Bounds on the charge dispersion of a superconducting island with Josephson energy −6 cos φ − 2.4 cos 2φ + 0.6 cos 3φ

A superconducting island has H = 4(n − g)² + V in units of its charging energy e²/2C, with V = −6 cos φ − 2.4 cos 2φ + 0.6 cos 3φ. The phase φ has period 2π, and n = −i d/dφ counts Cooper pairs, with no cut-off. The offset charge is g. V has a local minimum of −7.80 at φ = 0; a local minimum of 3.00 at φ = π; local maxima of 4.84 at φ ≈ ±2.18. Bound the charge dispersion, Δ, which is the ground energy at g = ½ minus that at g = 0.

Bounds, including derived ones, are rounded outwards (lower ones down, upper ones up). The relative width of Δ's interval comes from the printed numbers.

Gauging g away makes ψ periodic at g = 0 and antiperiodic at g = ½. Let E₀ be the lowest periodic level, and E₊ and E₋ the lowest even and odd antiperiodic ones, so that Δ = min(E₊, E₋) − E₀. In z = cos φ, V = 2.4z³ − 4.8z² − 7.8z + 2.4. Each of these states has the sign of a known function G, so μₜ = ∫zᵗ Gψ dφ are moments of a positive measure (Handy and Bessis). Write (H − E)Gh = GR, with primes for d/dz. Then ∫GRψ = 0 for h = zᵗ is their recursion, and their Hankel minors are nonnegative.
For E₀, with G = 1 and μ₀ = 1:
  R = (4z² − 4)h″ + 4zh′ + (2.4z³ − 4.8z² − 7.8z + 2.4 − E)h
  2.4μₜ₊₃ − 4.8μₜ₊₂ − 7.8μₜ₊₁ + [0.8(5t² + 3) − E]μₜ − 4t(t − 1)μₜ₋₂ = 0
  μ₃ = (−12 + 5E + 39μ₁ + 24μ₂)/12
  μ₄ = (−24 + 10E + 46μ₁ + 5Eμ₁ + 87μ₂)/12
  μ₅ = (−188 + 145E + 875μ₁ + 40Eμ₁ + 640μ₂ + 20Eμ₂)/48
  μ₂μ₄ − μ₃² = (−144 + 120E − 25E² + 936μ₁ − 390Eμ₁ + 288μ₂ − 120Eμ₂ − 1521μ₁² − 1320μ₁μ₂ + 60Eμ₁μ₂ + 468μ₂²)/144 ≥ 0
For E₊, with G = cos(φ/2) and μ₀ = 1:
  R = (4z² − 4)h″ + (8z − 4)h′ + (2.4z³ − 4.8z² − 7.8z + 3.4 − E)h
  2.4μₜ₊₃ − 4.8μₜ₊₂ − 7.8μₜ₊₁ + [0.2(20t² + 20t + 17) − E]μₜ − 4tμₜ₋₁ − 4t(t − 1)μₜ₋₂ = 0
  μ₃ = (−17 + 5E + 39μ₁ + 24μ₂)/12
  μ₄ = (−14 + 10E + 21μ₁ + 5Eμ₁ + 87μ₂)/12
  μ₅ = (−173 + 145E + 835μ₁ + 40Eμ₁ + 460μ₂ + 20Eμ₂)/48
  μ₂μ₄ − μ₃² = (−289 + 170E − 25E² + 1326μ₁ − 390Eμ₁ + 648μ₂ − 120Eμ₂ − 1521μ₁² − 1620μ₁μ₂ + 60Eμ₁μ₂ + 468μ₂²)/144 ≥ 0
For E₋, with G = sin(φ/2) and μ₀ = 1:
  R = (4z² − 4)h″ + (8z + 4)h′ + (2.4z³ − 4.8z² − 7.8z + 3.4 − E)h
  2.4μₜ₊₃ − 4.8μₜ₊₂ − 7.8μₜ₊₁ + [0.2(20t² + 20t + 17) − E]μₜ + 4tμₜ₋₁ − 4t(t − 1)μₜ₋₂ = 0
  μ₃ = (−17 + 5E + 39μ₁ + 24μ₂)/12
  μ₄ = (−54 + 10E + 21μ₁ + 5Eμ₁ + 87μ₂)/12
  μ₅ = (−493 + 145E + 515μ₁ + 40Eμ₁ + 460μ₂ + 20Eμ₂)/48
  μ₂μ₄ − μ₃² = (−289 + 170E − 25E² + 1326μ₁ − 390Eμ₁ + 168μ₂ − 120Eμ₂ − 1521μ₁² − 1620μ₁μ₂ + 60Eμ₁μ₂ + 468μ₂²)/144 ≥ 0

An h with R > 0 contradicts this, and so excludes E. For G = 1 and E = −3.544,
  h = −z⁵ + 2.5z⁴ + 26z³ + 87z² + 154z + 117.3
  h′ = −5z⁴ + 10z³ + 78z² + 174z + 154
  h″ = −20z³ + 30z² + 156z + 174
  R = −2.4z⁸ + 10.8z⁷ + 58.2z⁶ − 41.444z⁵ − 75.94z⁴ + 34.264z³ + 24.888z² − 7.564z + 1.2312
R is positive for −1 < z < 1, with minimum 0.33 at z ≈ 0.899. As h > 0 too, the local energy E + R/h exceeds E, and E₀ > −3.544 (Barta).
For G = 1 and E = −3.53,
  h = z⁵ − 2.6z⁴ − 28z³ − 93z² − 165.3z − 125
  h′ = 5z⁴ − 10.4z³ − 84z² − 186z − 165.3
  h″ = 20z³ − 31.2z² − 168z − 186
  R = 2.4z⁸ − 11.04z⁷ − 62.52z⁶ + 37.41z⁵ + 86.262z⁴ − 35.2z³ − 25.35z² + 5.571z + 2.75
R is positive for −1 < z < 1, with minimum 0.19 at z ≈ 0.556. Here h < 0, so the local energy E + R/h is below E, and E₀ < −3.53.
For G = cos(φ/2) and E = −3.509,
  h = −z⁵ + 0.6z⁴ + 12z³ + 58z² + 122.6z + 138.2
  h′ = −5z⁴ + 2.4z³ + 36z² + 116z + 122.6
  h″ = −20z³ + 7.2z² + 72z + 116
  R = −2.4z⁸ + 6.24z⁷ + 33.72z⁶ − 49.989z⁵ − 5.6146z⁴ + 20.108z³ + 0.282z² − 2.1166z + 0.4238
R is positive for −1 < z < 1, with minimum 0.075 at z ≈ 0.894. Also h > 0, so E₊ > −3.509.
For G = cos(φ/2) and E = −3.504,
  h = z⁵ − 0.3z⁴ − 14z³ − 65z² − 138.6z − 155.5
  h′ = 5z⁴ − 1.2z³ − 42z² − 130z − 138.6
  h″ = 20z³ − 3.6z² − 84z − 130
  R = 2.4z⁸ − 5.52z⁷ − 39.96z⁶ + 40.444z⁵ + 42.4888z⁴ − 44.776z³ + 1.12z² + 3.2056z + 0.828
R is positive for −1 < z < 1, with minimum 0.15 at z ≈ 0.624. Here h < 0, so the local energy E + R/h is below E, and E₊ < −3.504.
Together these prove 0.021 < E₊ − E₀ < 0.04. The table has the best bounds found as more moments are used, each with an exactly checked h. Diagonalization guides the search for E.

moments up to | E₀ | E₊ | E₋ | Δ | seconds
z⁴ | [−6.2, 2.5] | [−5.6, −1.3] | [−2.3, 5.9] | ≤ 4.9 | 0.1
z⁶ | [−3.575, −3.503] | [−3.524, −3.490] | [3.01, 3.20] | ≤ 0.085 | 0.1
z⁸ | [−3.5421, −3.532] | [−3.5083, −3.5051] | [3.1102, 3.1184] | [0.0237, 0.0370] | 0.1
z¹⁰ | [−3.537053, −3.537037] | [−3.506950, −3.506924] | [3.113593, 3.113651] | [0.030087, 0.030129] | 0.2

The last interval for Δ has a width of 0.0014 times its midpoint. At g = ½ the ground state is even about φ = 0 in this gauge, and the first excitation energy lies in [6.620517, 6.620601].

The same method gives Δ as the capacitance is scaled, with V and the unit of energy kept.

factor | Δ
0.5 | [0.335556, 0.335616]
1 | [0.030087, 0.030129]
2 | [0.0009359287, 0.0009359296]
3 | [0.0000654898, 0.0000654916]